Moment hierarchy for a Kitaev–Γ-type model on the hyperoctagon lattice, K = (1, 1, 1), Γ = 0.2

Spins 1/2 with Pauli matrices σ = (X, Y, Z) sit on the infinite hyperoctagon lattice (the cubic three-coordinated net (10,3)-a). Its 3D cell has eight sites (A1 to A4, B1 to B4), and B1(1,1,0) is B1 shifted by (1,1,0) cells. Each cell's twelve bonds form three symmetry classes:
class 1, K₁ = 1: x-bonds A1–B1, A2–B2, A3–B3, A4–B4; y-bonds A1–B2, A2–B1(1,1,0), A3–B4, A4–B3(−1,−1,0) (making chains)
class 2, K₂ = 1: z-bonds A1–A4(0,0,−1), A2–A3 (making dimers)
class 3, K₃ = 1: z-bonds B1–B2(0,−1,0), B3–B4(0,1,0) (making dimers)
H = Σ K σᵞᵢσᵞⱼ + Γ Σ (σᵅᵢσᵝⱼ + σᵝᵢσᵅⱼ) counts each bond once, with Γ = 0.2. Here γ is the bond's own axis, and α and β are the other two. Bound the ground-state energy per site, e.

Bounds and proved ranges are rounded outwards (lower ends down, upper ends up), and a tiny safety margin can shift even round values. Gaps and percentages come from the printed numbers.

Let k₁, k₂, k₃ be the means of ⟨σᵞσᵞ⟩ over each class and g₁, g₂, g₃ those of ⟨σᵅσᵝ + σᵝσᵅ⟩ over each class. Then e = k₁ + 0.25 k₂ + 0.25 k₃ + 0.2 g₁ + 0.05 g₂ + 0.05 g₃. A symmetry that permutes the bonds' axes permutes X, Y and Z with them, by a rotation that includes time reversal if the permutation is odd. One bond is diagonal in Bell states, with levels −1, −1, 0.6, 1.4. Term by term, e ≥ −(3/2) × 1 = −1.5000.

Any state bounds e from above. These repeat a unit along the given cell vectors, perhaps with commuting or disjoint gates on top, so that interval arithmetic can evaluate them on the infinite lattice.
optimized unit | repeated by | e ≤
16 unentangled spins | (1,1,0) (1,−1,0) (0,0,1) | −0.7 + 10⁻⁶
16 spins with 24 commuting gates exp(−iθSᶻSᶻ), one a bond, in local axes | (1,1,0) (1,−1,0) (0,0,1) | −0.8047
one 16-site cluster | (1,1,0) (1,−1,0) (0,0,1) | −0.7881
one 16-site cluster joined by four 4-site gates | (1,1,0) (1,−1,0) (0,0,1) | −0.8177

The matrix ⟨P†Q⟩ over any list of operators is positive semidefinite in every state. A ground state averaged over symmetries keeps its energy, so entries can be equated under translations and 8 point operations, and many vanish or coincide by spin symmetries and time reversal. Optimizing over the remaining entries, or moments, is a semidefinite program, whose dual certificate is verified in interval arithmetic. Lists are centred on A1 and B1, with 1 included, and reach is the sum of an operator's sites' distances from the centre, in bonds. For example, with A1, B1, B2, A4(0,0,−1) as sites 0 to 3, the matrix's real part includes
P \ Q | X₀ | X₁ | Y₃ | iZ₀Y₂ | iZ₀Z₁
X₀ | 1 | k₁ | (1/2)g₂ | k₁ | ⟨Y₀Z₁⟩
X₁ | k₁ | 1 | ⟨X₁Y₃⟩ | 0 | ⟨Z₀Y₁⟩
Y₃ | (1/2)g₂ | ⟨X₁Y₃⟩ | 1 | 0 | 0
iZ₀Y₂ | k₁ | 0 | 0 | 1 | ⟨Z₁Y₂⟩
iZ₀Z₁ | ⟨Y₀Z₁⟩ | ⟨Z₀Y₁⟩ | 0 | ⟨Z₁Y₂⟩ | 1

rung | operators added (how many at each centre) | moments | e ≥ | relative gap to −0.8177 | seconds
1 | X, Y, Z to reach 1 (12+12); H's own bond strings to reach 1 (9+9) | 47 | −0.9713 | 19% | <0.1
2 | X, Y, Z to reach 2 (30+30) | 221 | −0.9713 | 19% | <0.1
3 | other Pauli strings on bonds to reach 1 (18+18) | 221 | −0.9172 | 12% | <0.1
4 | products of spins two steps apart to reach 2 (81+81) | 1295 | −0.9075 | 11% | 1
5 | three-spin products to reach 2 (81+81) | 1295 | −0.9057 | 11% | 2
6 | H's own bond strings to reach 5 (63+63) | 4884 | −0.8826 | 7.9% | 31
Three-spin products live on connected triples.

Starting from rung 5's −0.9057, each group of operators is either dropped or extended by one shell:
operators | e ≥ if dropped | next reach (how many) | moments | e ≥ if extended
X, Y, Z | −0.9057 | not run | – | –
H's own bond strings | −0.9057 | 3 (27+27) | 2219 | −0.9007
other Pauli strings on bonds | −0.9057 | not run | – | –
products of spins two steps apart | −0.9153 | not run | – | –
three-spin products | −0.9075 | not run | – | –
Dropping products of spins two steps apart costs most, 0.0096 or 11% of that rung's gap. Adding other Pauli strings on bonds gained 0.0541 at first, but none of that is lost by dropping them now.

Rung 6 raises the −1.5000 found by hand to −0.8826, with a separate certificate that isn't printed. So −0.8826 ≤ e ≤ −0.8177, which is 0.1177 to 0.1826 below the unentangled state's −0.7. Diagonalizing 16 sites with periods (1,1,0) (1,−1,0) (0,0,1) gives an uncertified −0.8396. Minimizing and maximizing a mean under rung 5 and e ≤ −0.8177 bounds it too.
symmetry-averaged mean | rung 6, uncertified | best trial state | proved range
k₁ | −0.529 | −0.471 | −0.691 to −0.305
k₂ | −0.529 | −0.470 | −0.872 to 0.047
k₃ | −0.529 | −0.470 | not run
g₁ | −0.298 | −0.370 | not run
g₂ | −0.298 | −0.376 | not run
g₃ | −0.298 | −0.377 | −0.966 to 0.600

At other values of Γ, rung 5 and a state with commuting gates, its repeating unit and angles chosen afresh for each row, give these bounds, beside some of the rung's uncertified means:
Γ | e ≥ | e ≤ | relative gap | g₁ | g₂ | g₃
−0.4 | −1.0054 | −0.8971 | 12% | 0.41 | 0.41 | 0.41
−0.2 | −0.9057 | −0.7775 | 16% | 0.25 | 0.25 | 0.25
0 | −0.8661 | −0.7204 | 20% | 0.00 | 0.00 | 0.00
0.4 | −1.0054 | −0.9480 | 6.1% | −0.41 | −0.41 | −0.41
0.6 | −1.1443 | −1.1179 | 2.4% | −0.51 | −0.51 | −0.51
1 | −1.5001 | −1.4999 | 0.013% | −0.67 | −0.67 | −0.67